Closed-walk bounds for the Kitaev model on a three-coordinated hexagonal net, K = (2, 1)

Spins 1/2, with their three Pauli matrices Γ, sit on an infinite three-coordinated hexagonal net. Its 3D cell has six sites (A1 to A6), and A3(0,−1,0) is A3 shifted by (0,−1,0) cells. Each cell's nine bonds form two symmetry classes:
class 1, K₁ = 2: A1–A3, A1–A3(0,−1,0), A2–A4, A2–A4(−1,−1,0), A5–A6, A5–A6(−1,0,0) (making chains)
class 2, K₂ = 1: A1–A2, A3–A5, A4–A6(0,0,1) (making dimers)
A site uses a different Γ for each of its bonds in H = Σ K ΓᵢΓⱼ. Bound the ground-state energy per site, e, without assuming a flux sector.

Bounds are rounded outwards (lower ones down, upper ones up). Gaps come from the printed bounds.

Kitaev's mapping turns H into free Majorana fermions with conserved bond signs uᵢⱼ = −uⱼᵢ = ±1. For the best signs, e = −⟨|ε|⟩/2, averaged over the eigenvalues ε of Mᵢⱼ = iKuᵢⱼ. Row sums show |ε| ≤ 5. The moments μₙ = ⟨εⁿ⟩ count closed walks, and odd loops cancel against their reverses. Let w₁, w₂, w₃, w₄, w₅ be the mean product of iu around these loops, from −1 (π flux) to 1:
w₁: A1–A2–A4–A2(1,1,0)–A1(1,1,0)–A3(1,0,0)–A5(1,0,0)–A6–A5–A3, three decagons a cell
w₂: A1–A3–A5–A6–A5(1,0,0)–A6(1,0,0)–A4(1,0,−1)–A2(1,0,−1)–A4(0,−1,−1)–A6(0,−1,0)–A5(0,−1,0)–A3(0,−1,0), six dodecagons a cell
w₃: A1–A3–A5–A6–A5(1,0,0)–A3(1,0,0)–A1(1,0,0)–A3(1,−1,0)–A5(1,−1,0)–A6(0,−1,0)–A5(0,−1,0)–A3(0,−1,0), three dodecagons a cell
w₄: A1–A2–A4–A6(0,0,1)–A5(1,0,1)–A6(1,0,1)–A4(1,0,0)–A2(1,0,0)–A1(1,0,0)–A3(1,0,0)–A5(1,0,0)–A6–A5–A3, six 14-site loops a cell
w₅: A1–A2–A4(−1,−1,0)–A6(−1,−1,1)–A5(0,−1,1)–A6(0,−1,1)–A4(0,−1,0)–A2(1,0,0)–A1(1,0,0)–A3(1,0,0)–A5(1,0,0)–A6–A5–A3, six 14-site loops a cell
With ΣK² = 9 at A1,
  μ₂ = 9
  μ₄ = 129
  μ₆ = 2121
  μ₈ = 37377
  μ₁₀ = 687369 + 640w₁
  μ₁₂ = 13014657 + 47616w₁ + 6144w₂ + 3072w₃
  μ₁₄ = 251721801 + 2197888w₁ + 516096w₂ + 258048w₃ + 7168w₄ + 7168w₅

Cauchy–Schwarz gives e ≥ −√μ₂/2 ≥ −1.5000. An even polynomial that touches t = |ε| from above at 2 and 4 uses more:
  2816 + 1200t² − 48t⁴ + t⁶ − 3456t = (t − 2)²(t − 4)²(44 + 12t + t²) ≥ 0.
Averaging gives 3456⟨|ε|⟩ ≤ 9545 for any flux. So e ≥ −9545/6912 > −1.3810.

For a trial sector, take u = 1 along each bond as listed, but −1 on A1–A3(0,−1,0) and A5(0,1,0)–A6(−1,1,0), repeated by (1,2,0), (1,0,0) and (0,0,1). Then w₁ = 1, w₂ = −1, w₃ = −1, w₄ = 1 and w₅ = −1, and this sector has μ₄ = 129 and μ₆ = 2121. Hölder's inequality gives e ≤ −√(μ₂³/μ₄)/2 ≤ −1.1886, and polynomials under |ε| of degree 8, 12, 16, 20 and 32 give −1.2810, −1.3106, −1.3205, −1.3265 and −1.3327. An uncertified band sum is −1.3380.

Any even polynomial above |ε| on [0, 5] bounds e from below once every loop is given its worst flux. A linear program picks one of each degree, and Sturm's theorem checks it. An entry keeps the bound of an earlier polynomial, of the same or a lower degree, where that is higher. The last two columns describe the uncertified optimum, and like the gap they use the loop relations.
degree | loop types | e ≥ | with loop relations | relative gap to −1.3327 | touches at t | w₁, w₂, w₃, w₄
2 | 0 | −1.5000 | −1.5000 | 13% | 3.0 | –
4 | 0 | −1.4262 | −1.4262 | 7.0% | 2.4, 5.0 | –
6 | 0 | −1.3784 | −1.3784 | 3.4% | 1.7, 4.1 | –
8 | 0 | −1.3671 | −1.3671 | 2.6% | 1.5, 3.9, 5.0 | –
10 | 1 | −1.3562 | −1.3562 | 1.8% | 1.2, 3.3, 4.4 | 1
12 | 3 | −1.3530 | −1.3530 | 1.5% | 1.1, 3.0, 4.3, 5.0 | 1, −1, −1
14 | 5 | −1.3484 | −1.3481 | 1.2% | 0.9, 2.5, 3.8, 4.5 | 1, −0.92, −0.92, 1
16 | 9 | −1.3474 | −1.3464 | 1.0% | 0.8, 2.3, 3.6, 4.5, 5.0 | 1, −0.86, −0.86, 1
18 | 25 | −1.3461 | −1.3444 | 0.88% | 0.8, 2.1, 3.3, 4.1, 4.6 | 1, −0.33, −0.33, 1
20 | 55 | −1.3456 | −1.3436 | 0.82% | 0.7, 2.0, 3.2, 4.0, 4.6, 5.0 | 1, −0.5, −0.5, 1
Loops of types 1 and 2 merge into one of type 5, whose sign is their product. That relation requires w₁ − w₂ + w₅ ≤ 1. Without the relations, the optimum at degree 14 has w₁ = 1, w₂ = −1 and w₅ = 1, which makes the left side 3.

The best lower bound is the table's entry for degree 20 with loop relations, from a separate polynomial that isn't printed. So −1.3436 ≤ e ≤ −1.3327. The 0.0109 between the bounds is too wide for this energy argument to fix the sign of w₁, w₂ or w₃. Only w₁, w₂ and w₃ were tested in this way.